Raising a lower bound with T1 and T2 operators, a few at a time: 4 electrons in 4 orbitals of formaldehyde oxide with its C–O2 bond stretched to 2.50 Å

Formaldehyde oxide (CH₂O₂, SMILES C=[O+][O-], with its heavy atoms numbered from the left), with its C–O2 bond stretched from 1.25 to 2.50 Å. It lies in the xy plane. Bond lengths in Å: O2–O3 1.29. We keep 4 electrons in 4 atom-centred combinations of RHF/cc-pVDZ orbitals, and freeze the other 20. They are 1 = p(O2), 2 = p(O3), 3 = sp(C), 4 = pz(C).

Let a_p and b_p remove an up and a down electron from orbital p, and E_pq = a_p†a_q + b_p†b_q. Then H = Σ h_pq E_pq + ½ Σ (pq|rs) (E_pq E_rs − δ_qr E_ps) is defined by these rounded integrals, with h_pq = h_qp and (pq|rs) = (qp|rs) = (rs|pq). Any others are set to zero. That can drop small repulsion integrals, apart from their mean field, which we add to h. With that and the rounding, this H is only a model of the active space. Energies are in millihartree.
h11 = −1528, h22 = −1419, h33 = −1481, h44 = −1250, h12 = −121, h13 = −49, h23 = 2
(11|11) = 814, (11|22) = 374, (11|33) = 262, (11|44) = 211, (22|22) = 803, (22|33) = 180, (22|44) = 156, (33|33) = 640, (33|44) = 540, (44|44) = 610
(12|12) = 5, (13|13) = 3, (34|34) = 64
(11|12) = −13, (11|13) = −18, (22|12) = −12, (22|13) = −5, (33|13) = 4, (33|23) = 4, (44|23) = 3

E₀ is the lowest energy of this finite-basis H for 4 electrons with total spin 0. ⟨H⟩ is linear in the moments γ_pq = ⟨E_pq⟩ and Γ(pq|rs) = ⟨E_pq E_rs⟩ − δ_qr γ_ps, the spin-free one- and two-electron reduced density matrices (RDMs). As H is real, we can take the state to be real, with γ_pq = γ_qp and Γ(pq|rs) = Γ(rs|pq) = Γ(qp|sr). Minimizing ⟨H⟩ over all values of the moments that meet a chosen set of necessary conditions is a semidefinite program, and gives a lower bound (the variational 2-RDM method, or bootstrap).

Our operators are the excitations E_pq, the triplet excitations M_pq = √6 b_p†a_q, the singlet pairs S_pq = b_q a_p + b_p a_q, the triplet pairs T_pq = √6 a_q a_p, the hole pairs S† and T†, and c_p = √2 a_p and c†. The square roots only clear fractions. Averaging a state over all directions of its spin leaves γ and Γ unchanged, so we always do so, for trial states too. Then γ and Γ determine the averages of our operators' products, through ⟨a_p†a_q⟩ = γ_pq/2, ⟨a_p†b_r†b_s a_q⟩ = [2Γ(pq|rs) + Γ(ps|rq)]/6 and ⟨a_p†a_r†a_s a_q⟩ = [Γ(pq|rs) − Γ(ps|rq)]/6, and the same with a and b exchanged.

The N-representability conditions that we impose are:
- Sum rules, two for the number of electrons and one for the total spin: Σ γ_pp = 4, Σ_r Γ(pq|rr) = 3γ_pq and Σ_r Γ(pr|rq) = 0.
- The square O†O has ⟨O†O⟩ ≥ 0 for every real combination O of the operators in a chosen basis, so that their moment matrix ⟨A†B⟩ is positive semidefinite. It has a block for each type of operator, and the constant 1 counts as type E. Complete blocks give the P (S, T), Q (S†, T†) and G (E, M) conditions.

For a cubic operator O, the three-body terms cancel in the anticommutator {O†, O} = O†O + OO†, which we take as its square. So ⟨{O†, O}⟩ ≥ 0 is one more condition on the same moments (Erdahl). Cubic operators in the basis get blocks of their own, with entries ⟨{A†, B}⟩. The blocks Ec and Ma hold the products E_pq c_r (spin 1/2) and M_pq a_r (spin 3/2), and if complete they give the T2 condition. Sc and Ta hold S_pq c_r (spin 1/2) and T_pq a_r (spin 3/2), and give T1. Not all are independent, as S_pq c_r + S_qr c_p + S_rp c_q = 0.

This H is small enough to diagonalize, so we do that first. To make a trial state, we take the main kets of the exact lowest state, and optimize and round their amplitudes. This trial state, which we don't normalize, gives an upper bound. In its kets, pq creates the singlet pair a_p†b_q† + a_q†b_p†, and pp creates a_p†b_p†.
ψ = 200|12 33⟩ + 108|22 33⟩ + 85|11 33⟩ − 41|12 44⟩ − 39|11 23⟩ + 27|13 22⟩ − 21|22 44⟩ − 19|11 44⟩ + 3|11 22⟩ − 2|23 44⟩
Its energy is U ≈ −4164.900, and its correlation energy, counted from the determinant of its most occupied natural orbitals, is 86. The orbitals hold 0.99, 1.06, 1.88 and 0.08 electrons, each rounded separately. By the gap we mean U minus the lower bound, and by a gain or loss a rise or fall of the lower bound. We also use E₀ to judge our progress and decide when to stop.

We start with every linear and quadratic operator in the basis. The bound is then −4166.436.

At each step we look for single operators or small groups that would rule out the current minimizer, and shortlist them, mainly by cheap estimates that use ψ. We try each candidate by solving again, and keep the one that raises the bound most per operator. Those that we show or work through are picked afterwards: the winner, and a sample that favours large gains and violations. Choices are made before rounding, and ties or very near ties are broken arbitrarily. Gains, losses and computed bounds follow from the rounded gaps, so a very small gain or loss shows as zero. Moments, matrix entries, weights and other diagnostics are each rounded from unrounded values, so they can disagree in the last digits, or show as zero when small. Numbers are computed in floating point unless they are called proved. Proved bounds are rounded outwards, and the windows between them come from the printed numbers, as do percentages. By the minimizer we mean the optimal moments, taken near their analytic centre if they aren't unique.

The dual solution is a certificate: it writes ⟨H⟩ as the bound plus nonnegative terms, such as weighted squares. A term's slack is its value in ψ, so the slacks add up to the gap and show where the bound, or ψ, falls short. In a tight certificate, an operator's square can therefore have a large weight only if the operator nearly annihilates ψ. A certificate's split into squares isn't unique, so squares that we quote in different places can come from different splits. If a square averages to −v at the minimizer, forcing it up to zero should raise the bound by about kv²/2, where k is its stiffness. A new operator often gains more than that, since it allows other squares too. One extra solve gives the stiffness of every square: 1/k = gᵀ(∇²Φ)⁻¹g, where g is the gradient of that average with respect to the independent moments, and Φ = −μ Σ log det is the interior-point solver's barrier, summed over the blocks and scalar inequalities, at the central path's point with μ = gap/200.

Step 1. The gap is 1.536. We try 22 candidates, and show 11.
Slack in each block or other part of the certificate, leaving out any that rounds to zero: E 0.50, M 0.24, S 0.31, S† 0.43, T 0.03, T† 0.03.
(a) The minimizer has γ33 = 1.854 (1.881 in ψ) and Γ(13|31) = −0.85 (−0.89 in ψ; coefficient 3 in ⟨H⟩, counting every term with this moment). For A = M31a2,
⟨{A†, A}⟩ = 3γ33 + Γ(11|22) − 2Γ(11|33) − Γ(12|21) − Γ(13|31) − 2Γ(22|33) − Γ(23|32) = −0.020
So O = A has ⟨{O†, O}⟩ = −0.020, against 0.0005 in ψ.
Adding M31a2 would give the enlarged matrix the lowest eigenvalue −0.020, whose eigenvector's square has stiffness 4300, which suggests a gain of 0.86. It gains 0.795.
(b) The minimizer has Γ(33|33) = 1.79 (1.84 in ψ) and γ44 = 0.091 (0.078 in ψ). For A = S33c4 and B = S24c3,
⟨{A†, A}⟩ = 8 − 8γ33 − 4γ44 + 4Γ(33|33) + 4Γ(33|44) = −0.027
⟨{A†, B}⟩ = 2γ23 − 2Γ(23|33) − 2Γ(23|44) − 2Γ(24|43) = 0.036, ⟨{B†, B}⟩ = 4 − 2γ22 − 2γ33 − 2γ44 + Γ(22|33) + 2Γ(22|44) + 2Γ(24|42) + Γ(33|44) = 0.05
So O = A − 0.4B has ⟨{O†, O}⟩ = −0.048, against 0.0087 in ψ.
Adding S24c3 and S33c4 would give eigenvalue −0.041 and stiffness 1100, so we expect 0.92. They gain 1.052, and separately they gain 0.000 and 0.795.
(c) The minimizer has Γ(33|33) = 1.79 (1.84 in ψ). For A = S33c4,
⟨{A†, A}⟩ = 8 − 8γ33 − 4γ44 + 4Γ(33|33) + 4Γ(33|44) = −0.027
So O = A has ⟨{O†, O}⟩ = −0.027, against 0.0007 in ψ.
Adding S33c4 would give eigenvalue −0.027 and stiffness 2400, so we expect 0.87. It gains 0.795.
Gains from other candidates: M11a3 and M21a3 → 0.282; M21a2 and M31a2 → 0.978; M21a3 and M22a3 → 0.271; S11c3, S12c3 and S33c1 → 0.258; S11c4 and S22c4 → 0.271; S12c4 and S22c4 → 0.279; S13c2 and S22c1 → 0.466; S14c2 and S22c4 → 0.276.
We keep M31a2, which takes two electrons from p(O2) and p(O3) and puts one into sp(C).

Step 2. The gap is 0.741. We try 23 candidates, and show 11.
Terms with most slack, taking at most one from each block: the square of E11 + 0.74 E22 − 0.2 E13 − 1.78 + … with weight 248 has 0.26; the square of M33 − 0.93 M22 + 0.6 M21 − 0.52 M11 + … with weight 7.5 has 0.17; the square of S22 + 0.92 S44 − 0.87 S12 + 0.76 S11 + … with weight 21 has 0.14.
(a) The minimizer has γ33 = 1.867 (1.881 in ψ) and Γ(24|43) = −0.014 (−0.001 in ψ; coefficient 0 in ⟨H⟩). For A = M31a2 and B = M41a4,
⟨{A†, A}⟩ = 3γ33 + Γ(11|22) − 2Γ(11|33) − Γ(12|21) − Γ(13|31) − 2Γ(22|33) − Γ(23|32) = 0
⟨{A†, B}⟩ = −Γ(23|44) − 2Γ(24|43) = 0.022, ⟨{B†, B}⟩ = 3γ44 − Γ(11|44) − 2Γ(14|41) − 3Γ(44|44) = 0.013
So O = A − 0.7B has ⟨{O†, O}⟩ = −0.024, against 0.0005 in ψ.
Adding M41a4 would give eigenvalue −0.016 and stiffness 1400, so we expect 0.18. It gains 0.189.
(b) The minimizer has γ33 = 1.867 (1.881 in ψ) and Γ(13|31) = −0.871 (−0.893 in ψ; coefficient 3 in ⟨H⟩). For A = M31a2 and B = M21a2,
⟨{A†, A}⟩ = 3γ33 + Γ(11|22) − 2Γ(11|33) − Γ(12|21) − Γ(13|31) − 2Γ(22|33) − Γ(23|32) = 0
⟨{A†, B}⟩ = 3γ23 − 2Γ(11|23) − Γ(12|31) − 3Γ(22|23) = −0.028, ⟨{B†, B}⟩ = 3γ22 − Γ(11|22) − 2Γ(12|21) − 3Γ(22|22) = 0.10
So O = A + 0.3B has ⟨{O†, O}⟩ = −0.0078, against 0.012 in ψ.
Adding M21a2 would give eigenvalue −0.0071 and stiffness 3500, so we expect 0.088. It gains 0.183.
(c) The minimizer has Γ(12|31) = 0.297 (0.265 in ψ; coefficient 0 in ⟨H⟩). For A = S22c1 and B = S12c3,
⟨{A†, A}⟩ = 8 − 4γ11 − 8γ22 + 4Γ(11|22) + 4Γ(22|22) = 0.062
⟨{A†, B}⟩ = 2γ23 + 2Γ(12|31) − 2Γ(22|23) = 0.469, ⟨{B†, B}⟩ = 4 − 2γ11 − 2γ22 − 2γ33 + 2Γ(11|22) + Γ(11|33) + 2Γ(12|21) + Γ(22|33) = 3.12
So O = A − 0.15B has ⟨{O†, O}⟩ = −0.0085, against 0.0038 in ψ.
Adding S12c3 and S22c1 would give eigenvalue −0.0081 and stiffness 6300, so we expect 0.21. They gain 0.263, though neither helps alone.
Gains from other candidates: M11a3 and M21a2 → 0.257; M11a3, M21a2 and M21a3 → 0.285; M11a4 and M23a4 → 0.291; M12a3 and M21a2 → 0.290; M13a4 and M23a4 → 0.281; M21a2 and M21a3 → 0.280; S12c4 and S22c4 → 0.015; S12c4, S22c4 and S24c3 → 0.086.
We keep M41a4, which takes two electrons from p(O2) and pz(C) and puts one into pz(C).

Step 3. The gap is 0.552. We try 22 candidates, and show 9.
Slack by part: E 0.22, M 0.12, S 0.15, S† 0.03, Ma 0.03.
Terms with most slack: the square of E11 + 0.43 E22 − 0.19 E13 − 1.5 + … with weight 270 has 0.16; the square of M33 − 0.36 M22 − 0.26 M32 − 0.21 M11 + … with weight 18 has 0.12; the square of S22 − 0.89 S12 + 0.85 S44 + 0.81 S11 + … with weight 20 has 0.09.
(a) The minimizer has γ33 = 1.870 (1.881 in ψ) and Γ(13|31) = −0.879 (−0.893 in ψ; coefficient 3 in ⟨H⟩). For A = M31a2 and B = M21a2,
⟨{A†, A}⟩ = 3γ33 + Γ(11|22) − 2Γ(11|33) − Γ(12|21) − Γ(13|31) − 2Γ(22|33) − Γ(23|32) = 0.0001
⟨{A†, B}⟩ = 3γ23 − 2Γ(11|23) − Γ(12|31) − 3Γ(22|23) = −0.0164, ⟨{B†, B}⟩ = 3γ22 − Γ(11|22) − 2Γ(12|21) − 3Γ(22|22) = 0.098
So O = A + 0.2B has ⟨{O†, O}⟩ = −0.0025, against 0.0065 in ψ.
Adding M21a2 would give eigenvalue −0.0026 and stiffness 9400, so we expect 0.032. It gains 0.070.
(b) The minimizer has Γ(23|33) = −0.175 (−0.162 in ψ; coefficient 8 in ⟨H⟩) and γ33 = 1.870 (1.881 in ψ). For A = M31a3, B = M31a2 and C = M21a3,
⟨{A†, A}⟩ = 3γ33 − Γ(11|33) − 2Γ(13|31) − 3Γ(33|33) = 0.092
⟨{A†, B}⟩ = Γ(11|23) − Γ(12|31) − 3Γ(23|33) = 0.016, ⟨{B†, B}⟩ = 3γ33 + Γ(11|22) − 2Γ(11|33) − Γ(12|21) − Γ(13|31) − 2Γ(22|33) − Γ(23|32) = 0.000
⟨{A†, C}⟩ = 3γ23 − 2Γ(11|23) − Γ(12|31) − 3Γ(23|33) = 0.198, ⟨{B†, C}⟩ = −3Γ(23|23) = 0.013, ⟨{C†, C}⟩ = 3γ22 − 2Γ(11|22) + Γ(11|33) − Γ(12|21) − Γ(13|31) − 2Γ(22|33) − Γ(23|32) = 0.40
So O = A − 0.8B − 0.5C has ⟨{O†, O}⟩ = −0.021, against 0.0041 in ψ.
Adding M21a3 and M31a3 would give eigenvalue −0.012 and stiffness 1600, so we expect 0.12. They gain 0.132, and separately they gain 0.010 and 0.070.
(c) For A = S22c1 and B = S11c2,
⟨{A†, A}⟩ = 8 − 4γ11 − 8γ22 + 4Γ(11|22) + 4Γ(22|22) = 0.057
⟨{A†, B}⟩ = 4γ12 − 4Γ(11|12) − 4Γ(12|22) = −0.092, ⟨{B†, B}⟩ = 8 − 8γ11 − 4γ22 + 4Γ(11|11) + 4Γ(11|22) = 0.111
So O = A + 0.7B has ⟨{O†, O}⟩ = −0.017, against 0.0011 in ψ.
Adding S11c2 and S22c1 would give eigenvalue −0.012 and stiffness 2500, so we expect 0.18. They gain 0.198, though neither helps alone.
Gains from other candidates: M11a2 → 0.040; M42a4 → 0.051; M43a4 → 0.012; S11c3, S12c3 and S22c1 → 0.143; S11c4, S22c4 and S23c4 → 0.108; S12c3 and S22c1 → 0.111.
We keep S11c2 and S22c1. The new certificate has S11c2 in the square of S22c1 + 0.72 S11c2, with weight 23.

Step 4. The gap is 0.354. We try 25 candidates, and show 6.
Slack by part: E 0.143, M 0.077, S 0.043, S† 0.037, Ma 0.025, Sc 0.029.
Terms with most slack: the square of E22 − 0.23 E21 + 0.19 E12 − 1.05 + … with weight 221 has 0.08; the square of M33 + 0.16 M13 − 0.15 M32 + 0.12 M21 + … with weight 31 has 0.07.
The minimizer has Γ(13|31) = −0.881 (−0.893 in ψ; coefficient 3 in ⟨H⟩) and Γ(23|33) = −0.170 (−0.162 in ψ; coefficient 8 in ⟨H⟩). For A = M31a3 and B = M21a3,
⟨{A†, A}⟩ = 3γ33 − Γ(11|33) − 2Γ(13|31) − 3Γ(33|33) = 0.085
⟨{A†, B}⟩ = 3γ23 − 2Γ(11|23) − Γ(12|31) − 3Γ(23|33) = 0.193, ⟨{B†, B}⟩ = 3γ22 − 2Γ(11|22) + Γ(11|33) − Γ(12|21) − Γ(13|31) − 2Γ(22|33) − Γ(23|32) = 0.398
So O = A − 0.5B has ⟨{O†, O}⟩ = −0.0085, against 0.0047 in ψ.
Adding M21a3 and M31a3 would give eigenvalue −0.011 and stiffness 1100, so we expect 0.067. They gain 0.073, and separately they gain 0.001 and 0.010.
Other candidates:
add | lowest eigenvector of the enlarged matrix | eigenvalue −v | eigenvector's square in ψ | k | kv²/2 | gain
M21a2 | M31a2 + 0.07 M21a2 + … | −0.00047 | 0.0019 | 35000 | 0.004 | 0.010
M21a2, M21a3 | 0.7 M21a2 + 0.6 M31a2 + 0.3 M21a3 + 0.3 M41a4 | −0.0092 | 0.0017 | 1500 | 0.063 | 0.073
M42a4 | 0.7 M31a2 − 0.7 M42a4 − 0.2 M41a4 | −0.0083 | 0.00027 | 1600 | 0.055 | 0.038
M43a4 | 0.8 M41a4 + 0.6 M43a4 − 0.2 M31a2 | −0.0021 | 0.00002 | 2100 | 0.005 | 0.009
S12c3 | S22c1 − 0.2 S12c3 − 0.09 S11c2 | −0.0025 | 0.0033 | 6800 | 0.021 | 0.059
We keep S12c3, which takes three electrons from p(O2), p(O3) and sp(C). To see why S22c1 and S12c3 go together, note that S22c1|13 22⟩ = S12c3|12 33⟩. These kets have amplitudes 27 and 200 in ψ, so they cancel in S22c1 − 0.14 S12c3. Its square averages to 0.0028 in ψ, against 0.055 for S22c1 alone. The new certificate has S12c3 in the square of S22c1 + 0.3 S11c2 − 0.08 S12c3, with weight 51.

Step 5. The gap is 0.295. We try 23 candidates, and show 10.
(a) The minimizer has Γ(13|22) = 0.263 (0.258 in ψ; coefficient −10 in ⟨H⟩). For A = S22c1, B = S22c3 and C = S12c3,
⟨{A†, A}⟩ = 8 − 4γ11 − 8γ22 + 4Γ(11|22) + 4Γ(22|22) = 0.0570
⟨{A†, B}⟩ = −4γ13 + 4Γ(13|22) = 0.2365, ⟨{B†, B}⟩ = 8 − 8γ22 − 4γ33 + 4Γ(22|22) + 4Γ(22|33) = 0.99
⟨{A†, C}⟩ = 2γ23 + 2Γ(12|31) − 2Γ(22|23) = 0.421, ⟨{B†, C}⟩ = −4γ12 + 4Γ(12|22) + 2Γ(12|33) = 1.661, ⟨{C†, C}⟩ = 4 − 2γ11 − 2γ22 − 2γ33 + 2Γ(11|22) + Γ(11|33) + 2Γ(12|21) + Γ(22|33) = 3.14
So O = A − 0.12B − 0.07C has ⟨{O†, O}⟩ = −0.0012, against 0.00028 in ψ.
Adding S22c3 would give eigenvalue −0.0013 and stiffness 38000, so we expect 0.032. It gains 0.060.
(b) The minimizer has Γ(22|44) = 0.073 (0.079 in ψ) and γ44 = 0.0806 (0.0776 in ψ). For A = S22c4, B = S23c4 and C = S11c4,
⟨{A†, A}⟩ = 8 − 8γ22 − 4γ44 + 4Γ(22|22) + 4Γ(22|44) = 0.531
⟨{A†, B}⟩ = −4γ23 + 4Γ(22|23) + 2Γ(23|44) = 0.256, ⟨{B†, B}⟩ = 4 − 2γ22 − 2γ33 − 2γ44 + 2Γ(22|33) + Γ(22|44) + 2Γ(23|32) + Γ(33|44) = 0.115
⟨{A†, C}⟩ = 4Γ(12|12) = 0.711, ⟨{B†, C}⟩ = 4Γ(12|13) = 0.313, ⟨{C†, C}⟩ = 8 − 8γ11 − 4γ44 + 4Γ(11|11) + 4Γ(11|44) = 0.93
So O = A − 0.7B − 0.5C has ⟨{O†, O}⟩ = −0.030, against 0.0086 in ψ.
Adding S11c4, S22c4 and S23c4 would give eigenvalue −0.017 and stiffness 600, so we expect 0.087. They gain 0.101, though none of them helps alone.
(c) The minimizer has Γ(13|31) = −0.884 (−0.893 in ψ; coefficient 3 in ⟨H⟩) and Γ(22|33) = 1.985 (1.977 in ψ). For A = M21a3 and B = M12a3,
⟨{A†, A}⟩ = 3γ22 − 2Γ(11|22) + Γ(11|33) − Γ(12|21) − Γ(13|31) − 2Γ(22|33) − Γ(23|32) = 0.398
⟨{A†, B}⟩ = −3Γ(12|12) = −0.5331, ⟨{B†, B}⟩ = 3γ11 − 2Γ(11|22) − 2Γ(11|33) − Γ(12|21) − Γ(13|31) + Γ(22|33) − Γ(23|32) = 0.699
So O = A + 0.8B has ⟨{O†, O}⟩ = −0.0076, against 0.0020 in ψ.
Adding M12a3 and M21a3 would give eigenvalue −0.0055 and stiffness 6800, so we expect 0.10. They gain 0.111, and separately they gain 0.015 and 0.012.
Gains from other candidates: M11a3 → 0.014; M12a3 → 0.015; M21a3 → 0.012; M21a3 and M31a3 → 0.063; M22a3 → 0.014; M32a3 → 0.028; S11c4 and S22c4 → 0.097.
We keep S22c3, which takes three electrons from p(O3) and sp(C).

Step 6. The gap is 0.235. We try 23 candidates, and show 9.
Terms with most slack: the square of E11 + 0.27 E21 − 0.22 E12 − 1.06 + … with weight 211 has 0.10; the square of S22c1 + 0.16 S11c2 − 0.08 S12c3 − 0.05 S22c3 with weight 97 has 0.039.
(a) The minimizer has Γ(22|44) = 0.073 (0.079 in ψ) and γ44 = 0.0804 (0.0776 in ψ). For A = S22c4 and B = S11c4,
⟨{A†, A}⟩ = 8 − 8γ22 − 4γ44 + 4Γ(22|22) + 4Γ(22|44) = 0.534
⟨{A†, B}⟩ = 4Γ(12|12) = 0.7113, ⟨{B†, B}⟩ = 8 − 8γ11 − 4γ44 + 4Γ(11|11) + 4Γ(11|44) = 0.931
So O = A − 0.8B has ⟨{O†, O}⟩ = −0.0082, against 0.0026 in ψ.
Adding S11c4 and S22c4 would give eigenvalue −0.0059 and stiffness 4400, so we expect 0.077. They gain 0.078, though neither helps alone.
(b) The minimizer has Γ(13|31) = −0.885 (−0.893 in ψ; coefficient 3 in ⟨H⟩). For A = M21a3 and B = M12a3,
⟨{A†, A}⟩ = 3γ22 − 2Γ(11|22) + Γ(11|33) − Γ(12|21) − Γ(13|31) − 2Γ(22|33) − Γ(23|32) = 0.4006
⟨{A†, B}⟩ = −3Γ(12|12) = −0.5334, ⟨{B†, B}⟩ = 3γ11 − 2Γ(11|22) − 2Γ(11|33) − Γ(12|21) − Γ(13|31) + Γ(22|33) − Γ(23|32) = 0.698
So O = A + 0.8B has ⟨{O†, O}⟩ = −0.0061, against 0.0020 in ψ.
Adding M12a3 and M21a3 would give eigenvalue −0.0050 and stiffness 6800, so we expect 0.085. They gain 0.091, and separately they gain 0.026 and 0.019.
Gains from other candidates: M12a3 → 0.026; M12a3, M21a3 and M31a3 → 0.103; M21a3 and M31a3 → 0.052; M22a3 → 0.024; S11c3 → 0.018; S11c4, S22c4 and S23c4 → 0.082; S22c4 and S23c4 → 0.034.
We keep M12a3 and M21a3. Note that M21a3|11 33⟩ = −M12a3|22 33⟩. These kets have amplitudes 85 and 108 in ψ, so they cancel in M21a3 + 0.79 M12a3. Its square averages to 0.0020 in ψ, against 0.43 for M21a3 alone. The new certificate has M12a3 in the square of M21a3 + 0.79 M12a3 − 0.27 M31a2 − 0.03 M41a4, with weight 17.

Step 7. The gap is 0.144. We try 22 candidates, and show 7.
Terms with most slack: the square of S22c1 + 0.24 S11c2 − 0.07 S12c3 − 0.04 S22c3 with weight 106 has 0.040; the square of M21a3 + 0.79 M12a3 − 0.12 M31a2 − 0.04 M41a4 with weight 17 has 0.035.
(a) The minimizer has Γ(11|23) = −0.2255 (−0.2280 in ψ; coefficient 0 in ⟨H⟩) and Γ(22|23) = −0.1013 (−0.1018 in ψ; coefficient 0 in ⟨H⟩). For A = M31a2, B = M21a2 and C = M21a3,
⟨{A†, A}⟩ = 3γ33 + Γ(11|22) − 2Γ(11|33) − Γ(12|21) − Γ(13|31) − 2Γ(22|33) − Γ(23|32) = 0.0005
⟨{A†, B}⟩ = 3γ23 − 2Γ(11|23) − Γ(12|31) − 3Γ(22|23) = 0.0027, ⟨{B†, B}⟩ = 3γ22 − Γ(11|22) − 2Γ(12|21) − 3Γ(22|22) = 0.0843
⟨{A†, C}⟩ = −3Γ(23|23) = −0.0138, ⟨{B†, C}⟩ = Γ(11|23) − Γ(12|31) − 3Γ(22|23) = −0.1870, ⟨{C†, C}⟩ = 3γ22 − 2Γ(11|22) + Γ(11|33) − Γ(12|21) − Γ(13|31) − 2Γ(22|33) − Γ(23|32) = 0.419
So O = A + 0.8B + 0.4C has ⟨{O†, O}⟩ = −0.0049, against 0.0026 in ψ.
Adding M21a2 would give eigenvalue −0.0032 and stiffness 1400, so we expect 0.007. It gains 0.012.
(b) For A = M21a3, B = M12a3 and C = M11a3,
⟨{A†, A}⟩ = 3γ22 − 2Γ(11|22) + Γ(11|33) − Γ(12|21) − Γ(13|31) − 2Γ(22|33) − Γ(23|32) = 0.41912
⟨{A†, B}⟩ = −3Γ(12|12) = −0.53423, ⟨{B†, B}⟩ = 3γ11 − 2Γ(11|22) − 2Γ(11|33) − Γ(12|21) − Γ(13|31) + Γ(22|33) − Γ(23|32) = 0.68096
⟨{A†, C}⟩ = 3γ12 − 3Γ(11|12) − 2Γ(12|33) − Γ(13|32) = −0.9087, ⟨{B†, C}⟩ = −3Γ(11|12) + Γ(12|33) − Γ(13|32) = 1.1725, ⟨{C†, C}⟩ = 3γ11 − 3Γ(11|11) − Γ(11|33) − 2Γ(13|31) = 2.33
So O = A + 0.84B − 0.035C has ⟨{O†, O}⟩ = −0.00038, against 0.00082 in ψ.
Adding M11a3 would give eigenvalue −0.00024 and stiffness 330000, so we expect 0.010. It gains 0.008.
Gains from other candidates: M31a3 → 0.012; S11c3 → 0.004; S22c4, S23c4 and S33c4 → 0.011; S33c1 → 0.014; S33c2 → 0.004.
We keep S33c1, which takes three electrons from p(O2) and sp(C).

Step 8. The gap is 0.130. We try 19 candidates, and show 8.
(a) The minimizer has Γ(11|23) = −0.224 (−0.228 in ψ; coefficient 0 in ⟨H⟩) and Γ(22|23) = −0.1002 (−0.1018 in ψ; coefficient 0 in ⟨H⟩). For A = M31a2, B = M21a2 and C = M21a3,
⟨{A†, A}⟩ = 3γ33 + Γ(11|22) − 2Γ(11|33) − Γ(12|21) − Γ(13|31) − 2Γ(22|33) − Γ(23|32) = 0.0002
⟨{A†, B}⟩ = 3γ23 − 2Γ(11|23) − Γ(12|31) − 3Γ(22|23) = −0.0002, ⟨{B†, B}⟩ = 3γ22 − Γ(11|22) − 2Γ(12|21) − 3Γ(22|22) = 0.085
⟨{A†, C}⟩ = −3Γ(23|23) = −0.0091, ⟨{B†, C}⟩ = Γ(11|23) − Γ(12|31) − 3Γ(22|23) = −0.187, ⟨{C†, C}⟩ = 3γ22 − 2Γ(11|22) + Γ(11|33) − Γ(12|21) − Γ(13|31) − 2Γ(22|33) − Γ(23|32) = 0.419
So O = A + 0.8B + 0.4C has ⟨{O†, O}⟩ = −0.0056, against 0.0026 in ψ.
Adding M21a2 would give eigenvalue −0.0039 and stiffness 1300, so we expect 0.010. It gains 0.013.
(b) The minimizer has Γ(11|23) = −0.224 (−0.228 in ψ; coefficient 0 in ⟨H⟩). For A = S22c1, B = S13c2, C = S22c3 and D = S33c1,
⟨{A†, A}⟩ = 8 − 4γ11 − 8γ22 + 4Γ(11|22) + 4Γ(22|22) = 0.0538
⟨{A†, B}⟩ = 2γ23 − 2Γ(11|23) − 2Γ(12|31) − 2Γ(22|23) = −0.2033, ⟨{B†, B}⟩ = 4 − 2γ11 − 2γ22 − 2γ33 + Γ(11|22) + 2Γ(11|33) + 2Γ(13|31) + Γ(22|33) = 0.858
⟨{A†, C}⟩ = −4γ13 + 4Γ(13|22) = 0.2192, ⟨{B†, C}⟩ = 2γ12 − 2Γ(12|22) − 2Γ(12|33) − 2Γ(13|32) = −0.745, ⟨{C†, C}⟩ = 8 − 8γ22 − 4γ33 + 4Γ(22|22) + 4Γ(22|33) = 0.96
⟨{A†, D}⟩ = 4Γ(23|23) = 0.012, ⟨{B†, D}⟩ = 2γ23 + 2Γ(12|31) − 2Γ(23|33) = 0.53, ⟨{C†, D}⟩ = −4Γ(12|32) = 0.17, ⟨{D†, D}⟩ = 8 − 4γ11 − 8γ33 + 4Γ(11|33) + 4Γ(33|33) = 3.66
So O = A + 0.18B − 0.09C − 0.03D has ⟨{O†, O}⟩ = −0.0014, against 0.00073 in ψ.
Adding S13c2 would give eigenvalue −0.0021 and stiffness 4200, so we expect 0.009. It gains 0.016.
Gains from other candidates: M11a3 → 0.009; M31a3 → 0.013; M42a4 → 0.001; M43a4 → 0.009; S11c3 → 0.002; S13c2, S33c2 and S44c2 → 0.020.
We keep S13c2, which takes three electrons from p(O2), p(O3) and sp(C). Note that S22c1|13 22⟩ = −2 S13c2|12 33⟩. These kets have amplitudes 27 and 200 in ψ, so they cancel in S22c1 + 0.27 S13c2. Its square averages to 0.011 in ψ, against 0.055 for S22c1 alone. The new certificate has S13c2 in the square of S22c1 + 0.11 S13c2 − 0.09 S22c3 − 0.03 S12c3 + …, with weight 34.

With 10 operators added, the bound is −4165.014 and the gap is 0.114. We stop here, because little is left to gain in this way.

To judge what completing one block would gain, we can add up kv²/2 over the negative eigenvectors that it would have at the last minimizer:
block | lowest eigenvalue | Σ kv²/2 | gain
Ec | −0.0016 | 0.053 | 0.077
Ma | −0.0022 | 0.038 | 0.064
Sc | −0.0027 | 0.039 | 0.064
Ta | 0 | 0 | 0.000
Completing every cubic block would leave a gap of 0.037.

To see which of the first 7 choices still matter, we take each out of the final basis in turn:
operators | gain when added | loss if removed now
M31a2 | 0.795 | 0.026
M41a4 | 0.189 | 0.001
S11c2, S22c1 | 0.198 | 0.403
S12c3 | 0.059 | 0.042
S22c3 | 0.060 | 0.042
M12a3, M21a3 | 0.091 | 0.087
S33c1 | 0.014 | 0.030

The sum-of-squares certificate for the conditions that we chose, rounded to rational numbers and verified in exact arithmetic, proves E₀ ≥ −4165.015. These are some of its main squares:
weight | operator | slack
109 | E11 + 0.3 E21 − 0.24 E12 − 0.93 + … | 0.015
71 | S11† + 0.68 S12† + 0.38 S22† + 0.16 S13† + … | 0.0005
44 | S11 − 0.44 S12 − 0.37 S13 + 0.08 S23 + … | 0.018
94 | S22c1 + 0.24 S11c2 − 0.05 S12c3 + 0.04 S13c2 + … | 0.024
41 | M31a2 − 0.16 M21a3 − 0.15 M12a3 + … | 0.001
16 | M21a3 + 0.79 M12a3 − 0.03 M41a4 | 0.033
Note that S11|11 33⟩ = S12|12 33⟩. These kets have amplitudes 85 and 200 in ψ, so they cancel in S11 − 0.42 S12. Its square averages to 0.088 in ψ, against 0.40 for S11 alone.

With the trial state, we have proved −4165.015 ≤ E₀ ≤ −4164.899, a window of 0.116, or 0.13% of ψ's correlation energy. Our earlier diagonalization gave E₀ ≈ −4164.937, so the lower bound is off by 0.078 and the upper by 0.038.